Three-spin clusters in a Heisenberg magnet on a graph of seven sites and ten bonds

Site i has spin sᵢ and spin vector Sᵢ (ħ = 1). Enclose the lowest eigenvalue E₀ of
  (a) H = −S₁·S₂ + 4S₁·S₃ + 4S₂·S₃ − S₂·S₄ + 3S₃·S₄ + 3S₃·S₅ + 4S₄·S₆ + 4S₅·S₆ + 4S₅·S₇ + 4S₆·S₇, with all spins 1/2
  (b) H = 3S₁·S₂ + S₁·S₃ + 3S₂·S₃ + S₂·S₄ + S₃·S₄ + 2S₃·S₅ + S₄·S₆ + S₅·S₆ + S₅·S₇ + 2S₆·S₇, with all spins 1/2

Bounds are rounded outwards (lower ones down, upper ones up). Percentages come from the rounded numbers as printed.

(a) Giving each term its own lowest eigenvalue, E₀ ≥ −23. On the doublets of three spins ½, the swaps 2Sᵢ·Sⱼ + ½ act as reflections in mirrors 60° apart. So a cluster with couplings u, v, w has the levels −(u + v + w)/4 ± R/2, with R² = u² + v² + w² − uv − uw − vw, and a quartet at (u + v + w)/4. Split H into these parts:
  −S₁·S₂ + (5/2)S₁·S₃ + (5/2)S₂·S₃ has R² = 1 + 25/4 + 25/4 + 5/2 + 5/2 − 25/4 = 49/4, minimum −11/4
  (3/2)S₁·S₃ + (3/2)S₃·S₅ has R² = 9/4 + 9/4 − 9/4 = 9/4, minimum −3/2
  (3/2)S₂·S₃ + (3/2)S₃·S₅ has R² = 9/4, minimum −3/2
  −S₂·S₄ + (1/4)S₄·S₆ has R² = 1 + 1/16 + 1/4 = 21/16, minimum 3/16 − √21/8
  3S₃·S₄ + (15/4)S₄·S₆ has R² = 9 + 225/16 − 45/4 = 189/16, minimum −27/16 − 3√21/8
  4S₅·S₆ + 4S₅·S₇ + 4S₆·S₇ has R² = 16 + 16 + 16 − 16 − 16 − 16 = 0, minimum −3
The shared terms add up: 5/2 + 3/2 = 4 for S₁·S₃, S₂·S₃; 3/2 + 3/2 = 3 for S₃·S₅; 1/4 + 15/4 = 4 for S₄·S₆. So E₀ ≥ −41/4 − √21/2 ≥ −12.5413.

For an upper bound, take 3a + 2b − c − d, where a = (1,3)(4,6)(5,7), b = (2,3)(4,6)(5,7), c = (2,6)(3,4)(5,7), d = (2,7)(3,5)(4,6) are products of singlets (↑↓ − ↓↑)/√2, with the free spin up. Between two of them, Sᵢ·Sⱼ is −3/4 or 3/4 times the overlap if their bonds link i to j in an odd or even number of steps, and otherwise 0. So
  ⟨a|H|a⟩ = (3/4)(−4 − 4 − 4) = −9
  ⟨a|b⟩ = 1/2, ⟨a|H|b⟩ = (3/8)(−1 − 4 − 4 − 4 − 4) = −51/8
  ⟨a|c⟩ = −1/4, ⟨a|H|c⟩ = (−3/16)(−1 − 4 − 4 − 1 − 3 − 4 − 4) = 63/16
  ⟨a|d⟩ = −1/4, ⟨a|H|d⟩ = (−3/16)(−1 − 4 − 4 − 3 − 4 − 4) = 15/4
  ⟨b|H|b⟩ = (3/4)(−4 − 4 − 4) = −9
  ⟨b|c⟩ = −1/2, ⟨b|H|c⟩ = (−3/8)(−4 − 1 − 3 − 4 − 4) = 6
  ⟨b|d⟩ = −1/2, ⟨b|H|d⟩ = (−3/8)(−4 − 3 − 4 − 4) = 45/8
  ⟨c|H|c⟩ = (3/4)(−3 − 4) = −21/4
  ⟨c|d⟩ = 1/4, ⟨c|H|d⟩ = (3/16)(−4 − 1 − 3 − 3 − 4 − 4 − 4 + 4) = −57/16
  ⟨d|H|d⟩ = (3/4)(−3 − 4) = −21/4
and ⟨H⟩ = [9·(−9) + 12·(−51/8) − 6·(63/16) − 6·(15/4) + 4·(−9) − 4·6 − 4·(45/8) − 21/4 + 2·(−57/16) − 21/4]/[9 + 12·(1/2) − 6·(−1/4) − 6·(−1/4) + 4 − 4·(−1/2) − 4·(−1/2) + 1 + 2·(1/4) + 1] = −405/38 ≤ −10.6578.

Hence −12.5413 ≤ E₀ ≤ −10.6578, a gap of 18% of the trial energy's depth below the spectrum's mean (at 0). Numerically (uncertified) E₀ ≈ −10.8708, so the lower bound has 89% of the slack.

(b) Term by term, E₀ ≥ −12. Split H into these parts:
  (7/3)S₁·S₂ + S₁·S₃ + (5/3)S₂·S₃ has R² = 49/9 + 1 + 25/9 − 7/3 − 35/9 − 5/3 = 4/3, minimum −5/4 − √3/3
  (2/3)S₁·S₂ + (1/3)S₂·S₄ has R² = 4/9 + 1/9 − 2/9 = 1/3, minimum −1/4 − √3/6
  (2/3)S₂·S₃ + (2/3)S₂·S₄ + (2/3)S₃·S₄ has R² = 4/9 + 4/9 + 4/9 − 4/9 − 4/9 − 4/9 = 0, minimum −1/2
  (2/3)S₂·S₃ + (4/3)S₃·S₅ has R² = 4/9 + 16/9 − 8/9 = 4/3, minimum −1/2 − √3/3
  (1/3)S₃·S₄ + (2/3)S₃·S₅ has R² = 1/9 + 4/9 − 2/9 = 1/3, minimum −1/4 − √3/6
  S₄·S₆ + S₆·S₇ has R² = 1 + 1 − 1 = 1, minimum −1
  S₅·S₆ + S₅·S₇ + S₆·S₇ has R² = 1 + 1 + 1 − 1 − 1 − 1 = 0, minimum −3/4
Here 7/3 + 2/3 = 3 for S₁·S₂; 5/3 + 2/3 + 2/3 = 3 for S₂·S₃; 1/3 + 2/3 = 1 for S₂·S₄; 2/3 + 1/3 = 1 for S₃·S₄; 4/3 + 2/3 = 2 for S₃·S₅; 1 + 1 = 2 for S₆·S₇. So E₀ ≥ −9/2 − √3 ≥ −6.2321.

For an upper bound, take −a + 2b − c, where a = (1,2)(3,5)(4,6), b = (1,2)(3,5)(6,7), c = (1,5)(2,3)(6,7). So
  ⟨a|H|a⟩ = (3/4)(−3 − 2 − 1) = −9/2
  ⟨a|b⟩ = −1/2, ⟨a|H|b⟩ = (−3/8)(−3 − 2 − 1 − 2) = 3
  ⟨a|c⟩ = 1/4, ⟨a|H|c⟩ = (3/16)(−3 + 1 − 3 − 2 − 1 − 2) = −15/8
  ⟨b|H|b⟩ = (3/4)(−3 − 2 − 2) = −21/4
  ⟨b|c⟩ = −1/2, ⟨b|H|c⟩ = (−3/8)(−3 + 1 − 3 − 2 − 2) = 27/8
  ⟨c|H|c⟩ = (3/4)(−3 − 2) = −15/4
and ⟨H⟩ = [−9/2 − 4·3 + 2·(−15/8) + 4·(−21/4) − 4·(27/8) − 15/4]/[1 − 4·(−1/2) + 2·(1/4) + 4 − 4·(−1/2) + 1] = −39/7 ≤ −5.5714.

Hence −6.2321 ≤ E₀ ≤ −5.5714, a gap of 12% of the trial energy's depth below the spectrum's mean (at 0). Numerically E₀ ≈ −5.7009, so the lower bound has 80% of the slack.